A wire network of eight cells at flux 1/3 per square

· 1 1 2 2
3 4 1 5 ·
3 6 7 · ·
8 8 · · ·

Equal digits mark the unit squares of one cell, and thin wires follow the cells' outlines. With f = 1/3 flux quanta per square, bound the lowest eigenvalue λ of (−i d/ds − a)², where a is the vector potential along a wire and junctions are Kirchhoff. In a superconductor, λ sets the Little–Parks shift of Tc.

Bounds are rounded outwards (lower ones down, upper ones up). Percentages come from the printed bounds.

From the picture's lower left corner, the junctions are at A(3, 4), B(1, 3), C(3, 3), D(4, 3), E(1, 2), F(2, 2), G(3, 2), H(0, 1), I(1, 1), J(2, 1). A ring of length P whose flux is δ from an integer costs at least (2πδ/P)². Share out each wire's kinetic energy among rings:

cells enclosed | wires | P | flux | level | share | share×level ≥
2 | AC AD CD | 6 | 2/3 | π²/81 | 2/5 | 0.0487
3 | BE BH EI HI | 6 | 2/3 | π²/81 | 3/10 | 0.0365
4 | BE BF EF | 4 | 1/3 | π²/36 | 1/10 | 0.0274
5 | CD CG DG | 4 | 1/3 | π²/36 | 1/5 | 0.0548
6 | EF EI FJ IJ | 4 | 1/3 | π²/36 | 1/10 | 0.0274
7 | FG FJ GJ | 4 | 1/3 | π²/36 | 1/5 | 0.0548
8 | HI HJ IJ | 6 | 2/3 | π²/81 | 2/5 | 0.0487
1, 2 | AB AD BF CD CG FG | 12 | 5/3 | π²/324 | 1/5 | 0.0060
1, 4 | AB AC BE CG EF FG | 8 | 4/3 | π²/144 | 3/5 | 0.0411
3, 4, 6 | BF BH FJ HI IJ | 8 | 4/3 | π²/144 | 1/5 | 0.0137
3, 4, 8 | BF BH EF EI HJ IJ | 12 | 5/3 | π²/324 | 1/10 | 0.0030
1, 2, 5, 7 | AB AD BF DG FJ GJ | 14 | 7/3 | π²/441 | 1/5 | 0.0044

No wire's shares may exceed 1 in all, and each wire collects share×level from every ring through it. The phase θ is for later.

wire | cells beside it | ℓ | θ = 2πf∫x dy | share used | cost per probability
AB | 1 | 3 | −2π/3 | 1 | 0.0060 + 0.0411 + 0.0044 = 0.0515
AC | 1, 2 | 1 | −2π | 1 | 0.0487 + 0.0411 = 0.0898
AD | 2 | 4 | −10π/3 | 4/5 | 0.0487 + 0.0060 + 0.0044 = 0.0591
BE | 3, 4 | 1 | −2π/3 | 1 | 0.0365 + 0.0274 + 0.0411 = 0.1050
BF | 1, 4 | 2 | −4π/3 | 4/5 | 0.0274 + 0.0060 + 0.0137 + 0.0030 + 0.0044 = 0.0545
BH | 3 | 3 | 0 | 3/5 | 0.0365 + 0.0137 + 0.0030 = 0.0532
CD | 2, 5 | 1 | 0 | 4/5 | 0.0487 + 0.0548 + 0.0060 = 0.1095
CG | 1, 5 | 1 | −2π | 1 | 0.0548 + 0.0060 + 0.0411 = 0.1019
DG | 5 | 2 | −8π/3 | 2/5 | 0.0548 + 0.0044 = 0.0592
EF | 4, 6 | 1 | 0 | 9/10 | 0.0274 + 0.0274 + 0.0411 + 0.0030 = 0.0989
EI | 3, 6 | 1 | −2π/3 | 1/2 | 0.0365 + 0.0274 + 0.0030 = 0.0669
FG | 1, 7 | 1 | 0 | 1 | 0.0548 + 0.0060 + 0.0411 = 0.1019
FJ | 6, 7 | 1 | −4π/3 | 7/10 | 0.0274 + 0.0548 + 0.0137 + 0.0044 = 0.1003
GJ | 7 | 2 | −2π | 2/5 | 0.0548 + 0.0044 = 0.0592
HI | 3, 8 | 1 | 0 | 9/10 | 0.0365 + 0.0487 + 0.0137 = 0.0989
HJ | 8 | 4 | 4π/3 | 1/2 | 0.0487 + 0.0030 = 0.0517
IJ | 6, 8 | 1 | 0 | 4/5 | 0.0274 + 0.0487 + 0.0137 + 0.0030 = 0.0928

The cheapest wire bounds the whole, so λ ≥ 0.0515, set by AB. From above, London's trial state has constant modulus. If its phase winds (1, 1, 1, 0, 0, 0, 0, 1) times around the cells, its loop currents 2πj obey Kirchhoff's equations, with lengths as resistances and winding − flux as the source:

8j₁ − j₂ − 2j₄ − j₅ − j₇ = 1 − 1
−j₁ + 6j₂ − j₅ = 1 − 2/3
6j₃ − j₄ − j₆ − j₈ = 1 − 2/3
−2j₁ − j₃ + 4j₄ − j₆ = −1/3
−j₁ − j₂ + 4j₅ = −1/3
−j₃ − j₄ + 4j₆ − j₇ − j₈ = −1/3
−j₁ − j₆ + 4j₇ = −1/3
−j₃ − j₆ + 6j₈ = 1 − 2/3

Thus j ≈ (−0.060728, 0.030277, 0.013440, −0.145659, −0.090946, −0.141285, −0.133837, 0.034248), and Σj×(right side) ≈ 0.19656. Times 4π², over the total length 30, this gives λ ≤ 0.2587. The windings (1, 1, 1, 0, 0, 0, 1, 1) give the next-lowest value, 0.2864.

Solving on each wire gives an exact count. The levels below k² number Σ⌊kℓ/π⌋ plus the negative pivots of the Hermitian matrix with diagonal Σ cot kℓ and off-diagonals −Σexp(iθ)/sin kℓ.

Here every kℓ is below π, so only the pivots count.

k | pivots, A to J | count
0.4093 | 2.60, 3.52, 4.18, 1.60, 4.86, 6.26, 1.26, 1.48, 0.526, 0.0052 | 0
0.4094 | 2.59, 3.52, 4.18, 1.60, 4.86, 6.26, 1.25, 1.47, 0.496, −0.166 | 1

The count gives 0.167526 ≤ λ ≤ 0.167609. The rings reach 31% of that upper bound, and London's exceeds it by 54%.

The three methods at this and other fields:

flux f | rings' bound, best shares | λ | London's bound | windings
1/20 | 0.0224 | 0.0340 to 0.0341 | 0.0349 | (0, 0, 0, 0, 0, 0, 0, 0)
1/10 | 0.0618 | 0.101 to 0.102 | 0.120 | (1, 0, 0, 0, 0, 0, 0, 0)
1/5 | 0.0693 | 0.169 to 0.170 | 0.204 | (1, 0, 1, 0, 0, 0, 0, 0)
3/10 | 0.0811 | 0.171 to 0.172 | 0.227 | (1, 1, 1, 0, 0, 0, 0, 1)
1/3 | 0.0533 | 0.167526 to 0.167609 | 0.259 | (1, 1, 1, 0, 0, 0, 0, 1)
2/5 | 0.0438 | 0.150 to 0.151 | 0.294 | (1, 1, 1, 1, 0, 0, 0, 1)
1/2 | 0.0925 | 0.122 to 0.123 | 0.276 | (2, 1, 1, 0, 0, 1, 0, 1)